The best order of 6 unequal inverse-square repellers in a linear harmonic trap

6 classical particles move on the x axis: 4 of kind A (charge q = 1, trap energy 0.5x²) and 2 of kind B (charge q = 2, trap energy x²). A pair at distance r adds qq′/r². Find the order in the ground state, and enclose its energy E₀.

Bounds, including the cost of other orders, are rounded outwards (lower ones down, upper ones up) after allowing for numerical error, which can move even a round value, and the closest rival's energy is rounded down and its slack up. Percentages come from the printed bounds.

Clusters first. Write each trap energy as kx²/2. The k total 8, so Lagrange's identity bounds the trap energy below by Σ_pairs kk′r²/16, and each pair can be minimized alone.
pair | number | energy | best r | minimum
AA | 6 | (1/16)r² + 1/r² | 2 | 0.5000
AB | 8 | (1/8)r² + 2/r² | 2 | 1.0000
BB | 1 | (1/4)r² + 4/r² | 2 | 2.0000
So E₀ ≥ 12.99. The sum of a triple's three such pair energies has the minimum (certified as below) AAA 1.837 (×4), ABA 2.915 (×12), ABB 4.748 (×4). Each pair lies in 4 triples, and dividing the total by 4 gives E₀ ≥ 15.33. The 15 clusters of 4, divided by 6, give 17.51. The 6 clusters of 5, divided by 4, give 19.50.

In a fixed order each pair energy is convex in x′ − x, so it lies above its tangent at trial positions, a constant force 2qq′/r³. The particles then decouple. With G the net force on one from the others, minimizing kx²/2 − Gx gives E ≥ E_trial − Σ (kx − G)²/(2k) for that whole order. Take AABBAA at −2.66, −1.67, −0.6, 0.6, 1.67, 2.66. For each later particle, a row gives the distance, the pair energy and the force on that particle.
A₁ | 0.99, 1.0203, 2.061 | 2.06, 0.4713, 0.458 | 3.26, 0.1882, 0.115 | 4.33, 0.0533, 0.025 | 5.32, 0.0353, 0.013
A₂ | 1.07, 1.7469, 3.265 | 2.27, 0.3881, 0.342 | 3.34, 0.0896, 0.054 | 4.33, 0.0533, 0.025
B₃ | 1.2, 2.7778, 4.63 | 2.27, 0.3881, 0.342 | 3.26, 0.1882, 0.115
B₄ | 1.07, 1.7469, 3.265 | 2.06, 0.4713, 0.458
A₅ | 0.99, 1.0203, 2.061
particle | G | kx | slack
A₁ | −2.672 | −2.66 | 7.2×10⁻⁵
A₂ | −1.625 | −1.67 | 0.0010
B₃ | −1.364 | −1.2 | 0.0067
B₄ | 1.364 | 1.2 | 0.0067
A₅ | 1.625 | 1.67 | 0.0010
A₆ | 2.672 | 2.66 | 7.2×10⁻⁵
The rows' pair energies sum to 1.7684 + 2.2779 + 3.3541 + 2.2182 + 1.0203, and the trap adds 10.5845. The minimum for AABBAA is therefore in [21.207, 21.224].

trial for AABBAA | lower | upper | gap/E₀
equal spacing 1.1 from −2.75, matched to the equilibrium | 18.7 | 21.5 | 13%
equilibrium rounded to 0.1 | 21.04 | 21.24 | 0.94%
equilibrium rounded to 0.01 | 21.207 | 21.224 | 0.080%
equilibrium rounded to 0.001 | 21.222662 | 21.222733 | 0.00033%
Measured from the final upper bound, the cluster bounds leave 39%, 28%, 17% and 8.1%.

The closest rival, AAABBA, taken at −2.74, −1.76, −0.9, 0.1, 1.33, 2.55, has the unbalanced forces 0.047, −0.042, −0.044, 0.025, −0.008, 0.012, so it can't go below its energy less its slack, 21.479 − 0.004 = 21.475. Certifying all 9 orders (up to reflection) at their equilibria, in interval arithmetic, took 0.01 s.
rank | order | spacings | E, at least
1 | AABBAA | 0.99, 1.07, 1.21, 1.07, 0.99 | 21.222728
2 | AAABBA | 0.97, 0.86, 1.00, 1.23, 1.22 | 21.479
3 | AABABA | 0.99, 1.06, 1.00, 1.02, 1.21 | 21.498
4 | ABAABA | 1.21, 1.00, 0.81, 1.00, 1.21 | 21.846
5 | AAABAB | 0.97, 0.86, 0.99, 1.01, 1.08 | 22.085
6 | AABAAB | 0.98, 1.05, 0.98, 0.82, 1.06 | 22.176
7 | AAAABB | 0.96, 0.84, 0.81, 0.98, 1.30 | 22.29
8 | ABAAAB | 1.20, 0.99, 0.79, 0.81, 1.06 | 22.54
9 | BAAAAB | 1.05, 0.80, 0.78, 0.80, 1.05 | 23.26
The first equilibrium's energy is at most 21.222729. So 21.222728 ≤ E₀ ≤ 21.222729, and the ground state is AABBAA. Any inequivalent order costs at least 0.25 more, about 1.2% of E₀.